Four protons in the 0h9/2 shell with a Gaussian force: bounds on the lowest I = 6 level

Four protons occupy one j = 9/2 orbit, a finite basis of 10 states, as in the simplest model of ²¹²Rn on a ²⁰⁸Pb core. In MeV,
H = −2 n₀ − 1.48 n₂ − 0.89 n₄ − 0.51 n₆ − 0.28 n₈,
where n_J counts the pairs of angular momentum J = 0, 2, …, 8. The pair energies come, scaled and rounded, from an attraction ∝ exp(−r²/μ²) that acts only in even partial waves, with μ = 1.5 in units of the oscillator length. Bound E, the lowest of the three levels with total spin I = 6.

Bounds are rounded outwards (lower ones down, upper ones up), and the certificate's collected terms down. Gaps and percentages come from the printed numbers.

⟨H⟩ depends only on the mean n_J ≥ 0, so minimizing it under any conditions that every state obeys bounds E from below. There are 4·3/2 = 6 pairs, so E ≥ 6·(−2) = −12. Written as a sum over pairs, I² fixes X = 6 n₂ + 20 n₄ + 42 n₆ + 72 n₈ at I(I + 1) + 4·2·j(j + 1) = 42 + 198 = 240. These sum rules give −6.27, at n₀ = 8/3 and n₈ = 10/3.

The square of the rank-k multipole operator (k = 2, …, 9) can't be negative. Recoupled into pairs, it is G_k = 4 + 2 Σ R_k(J) n_J ≥ 0, with R_k(J) = −10{9/2 9/2 J; 9/2 9/2 k} (a 6j symbol). With v particles unpaired (the seniority), the quasi-spin Casimir gives n₀ = (4 − v)(8 − v)/20. The levels divide into 1 with v = 2 and 2 with v = 4, so n₀ ≤ 3/5.

Of these 9 inequalities the minimum violates five. Each step imposes the violated one that raises the bound most. Only the closest runners-up are named, and bounds come from the unrounded minima.
1. G₃ = 4 − (858 n₀ + 299 n₂ − 347 n₄ − 160 n₆ + 420 n₈)/429 is −4.60 there. Imposing G₃ ≥ 0 gives E ≥ −5.12, at n₀ = 1.352, n₄ ≈ 1.82 and n₈ ≈ 2.83. In its place, n₀ ≤ 3/5 would give −5.42, G₉ (which was −1.3) would give −5.59 and G₅ (which was −2.9) would give −5.82.
2. Imposing n₀ ≤ 3/5 gives E ≥ −5.03, at n₀ = 3/5, n₂ ≈ 1.32, n₄ ≈ 1.18 and n₈ ≈ 2.89.
Now all 9 hold. For a certificate, subtract the conditions with rounded multipliers, collect terms, and give all 6 pairs the lowest coefficient:
H ≥ H − 0.214 G₃ − 0.126 (3/5 − n₀) − 0.0191 (X − 240)
≥ 3.652 − 1.446 n₀ − 1.446 n₂ − 1.446 n₄ − 1.393 n₆ − 1.446 n₈
≥ 3.652 − 6·1.446 ≥ −5.03.
Leaving out one group at a time, the linear program falls to −5.42 without the odd-rank G_k and to −5.12 without seniority, and can spare the even-rank G_k.

Trial states in this sector bound E from above. The one of seniority 2, with n_J ≈ 0.60, 0.34, 1.66, 1.33, 2.07, gives E ≤ −4.44. The best I = 6 vector in 9 determinants (6 ms), with n_J ≈ 0, 1.73, 0.92, 1.00, 2.35, gives E ≤ −4.54. (A state of greatest G₂ does as well, to two decimals.) The best vector's excess of 0.49 MeV over −5.03 comes from the certificate's terms (multiplier times value in the unrounded state), led by 0.214·1.62 for G₃ (71%), 0.126·0.600 for (3/5 − n₀) (15%) and 0.053·1.00 for n₆ (11%). The other 3% is rounding.

For O of the form a†a†a† (T1) or a†a†a (T2), the three-body terms of O†O + OO† ≥ 0 cancel, which leaves 22 matrix conditions on the n_J, of size ≤ 5. Step 2 violates eight, above all T2 at rank 3/2. That one implies −29 n₀ + 12 n₂ + 95 n₄ + 221 n₆ − 102 n₈ ≥ 0, where step 2 has −184, and this cut alone gives −4.97. With all 22, a minimum (uncertified) has n_J ≈ 0.60, 1.13, 0.87, 0.96, 2.44.
conditions | E ≥ | gap | time
sum rules | −6.27 | 101% | <1 ms
linear program | −5.03 | 28% | <1 ms
+ T1 | −5.01 | 27% | 20 ms
+ T2 | −4.83 | 17% | 40 ms
Gaps to the upper bound are shares of the 1.72 MeV spread of the pair energies. So −4.83 ≤ E ≤ −4.54 MeV, with the lower bound from the T2 row, whose own certificate isn't printed.

Nearby spins have these numbers of levels, two lower bounds and upper bound.
I | levels | linear program | + T1, T2 | E ≤
2 | 2 | −5.71 | −5.49 | −5.38
3 | 1 | −5.52 | −5.21 | −4.11
4 | 3 | −5.45 | −5.26 | −4.96
5 | 1 | −5.18 | −4.91 | −4.27
6 | 3 | −5.03 | −4.83 | −4.54
7 | 1 | −4.68 | −4.41 | −4.10
8 | 2 | −4.45 | −4.24 | −4.14
9 | 1 | −4.03 | −3.74 | −3.18
A further trial vector, of unrestricted spin, puts the ground state at or below −5.88. Run on all 11 possible spins, listed or not, the linear program proves that it has I = 0, the least bound among the rest being −5.71 at I = 2.